The one-dimensional soft-Coulomb model of He–H–H

Four electrons on a continuous line repel by w(r) = 1/√(r² + 0.5625), in atomic units. Fixed nuclei of charges 2, 1 and 1 at x = −2.25, 0.25 and 2.25 attract each with v(x) = −2/√((x + 2.25)² + 0.5625) − 1/√((x − 0.25)² + 0.5625) − 1/√((x − 2.25)² + 0.5625). E is the lowest singlet. Nuclear repulsion is not included.

Bounds, including those on v and orbital energies, are rounded outwards (lower ones down, upper ones up). Gaps come from the printed numbers.

Cutting the line at ±11 with Neumann conditions can only lower E, and v ≥ −0.392 outside. With one, two, three or four electrons out there, their repulsion dropped and the rest bounded as below, the energy is at least −5.672 − 0.392 = −6.064, −4.424 − 2 × 0.392 = −5.208, −2.581 − 3 × 0.392 = −3.757 or −4 × 0.392 = −1.568. So a lower bound for |x| < 11 holds on the whole line, up to −6.064.

At the nuclei, v(−2.25) = −8/3 − 1/√6.8125 − 1/√20.8125 = −3.269, v(0.25) = −2/√6.8125 − 4/3 − 1/√4.5625 = −2.568 and v(2.25) = −2/√20.8125 − 1/√4.5625 − 4/3 = −2.240. Inside the cuts, orbitals 1 to 5 have energies of at least −2.581, −2.128, −1.667, −1.250, −0.882. Dropping w gives E ≥ −2 × 2.581 − 2 × 2.128 = −9.418.

A preliminary trial state gives E ≤ −6.31. Bazley's inequality w ≥ P[P(w + c)⁻¹P]⁻¹P − c holds for any projection P and shift c > 0. If P keeps the orbital products with energy under the cutoff −6.31 + 6c, all others stay at or above −6.31, and a finite matrix gives the bound. Projected singly, the pairs in the orbitals (1,1,2,2), even or odd under exchange, would trade means for harmonic means:
pair | number | ⟨w⟩ | 1/⟨1/(w + 0.1)⟩ − 0.1
(1,1) even | 1 | 0.897 | 0.774
(1,2) odd | 3 | 0.508 − 0.102 ≈ 0.406 | 0.359
(1,2) even | 1 | 0.508 + 0.102 ≈ 0.610 | 0.461
(2,2) even | 1 | 0.736 | 0.560
First order is about −9.418 + 0.897 + 3 × 0.406 + 0.610 + 0.736 ≈ −5.957. The cutoff −5.71 keeps 190 singlets and gives −6.349. The best trial state's main configurations in the first eight orbitals have these uncertified weights.
orbitals | energy | in that matrix's lowest state | in the best trial state
(1,1,2,2) | −2 × 2.581 − 2 × 2.128 = −9.418 | 0.6123 | 0.6059
(1,1,2,3) | −2 × 2.581 − 2.128 − 1.667 = −8.957 | 0.2253 | 0.2246
(1,1,2,4) | −2 × 2.581 − 2.128 − 1.250 = −8.540 | 0.0782 | 0.0798
(1,2,2,3) | −2.581 − 2 × 2.128 − 1.667 = −8.504 | 0.0334 | 0.0317
(1,2,2,4) | −2.581 − 2 × 2.128 − 1.250 = −8.087 | 0.0089 | 0.0099
(1,1,2,5) | −2 × 2.581 − 2.128 − 0.882 = −8.172 | 0.0088 | 0.0087
(1,2,3,4) | −2.581 − 2.128 − 1.667 − 1.250 = −7.626 | 0.0060 | 0.0064
all others | – | 0.0271 | 0.0330

Rayleigh–Ritz with walls at ±11 gives upper bounds, and gaps are relative to w's effect, 3.09.
c | cutoff | Neumann states | lower | upper | gap | time
0.1 | −5.71 | 190 | −6.349 | −6.322 | 0.87% | 90 ms
0.3 | −4.51 | 589 | −6.336 | −6.324 | 0.39% | 0.23 s
0.5 | −3.31 | 1424 | −6.3311 | −6.3257 | 0.17% | 1.0 s
So −6.3311 ≤ E ≤ −6.3257. Removing electrons in turn (the least spin is lowest, by Lieb–Mattis) leaves [He–H–H]⁺ in [−5.6692, −5.6654], costing 0.6565 to 0.6657, then [He–H–H]²⁺ in [−4.42324, −4.42322], costing 1.24216 to 1.24598, then [He–H–H]³⁺ in [−2.58060, −2.58059], costing 1.84262 to 1.84265.

Moving the three nuclei gives:
spacings | nuclear repulsion | that plus E
1.5, 1 | w(1) + 2w(1.5) + 2w(2.5) = 2.7588 | [−4.542, −4.527]
2, 1.5 | w(1.5) + 2w(2) + 2w(3.5) = 2.0914 | [−4.673, −4.660]
2.5, 2 | w(2) + 2w(2.5) + 2w(4.5) = 1.67282 | [−4.6583, −4.6528]
3, 2.5 | w(2.5) + 2w(3) + 2w(5.5) = 1.3902 | [−4.629, −4.612]
4, 3.5 | w(3.5) + 2w(4) + 2w(7.5) = 1.0362 | [−4.586, −4.568]
So along this path the total has a local minimum between (1.5, 1) and (2.5, 2).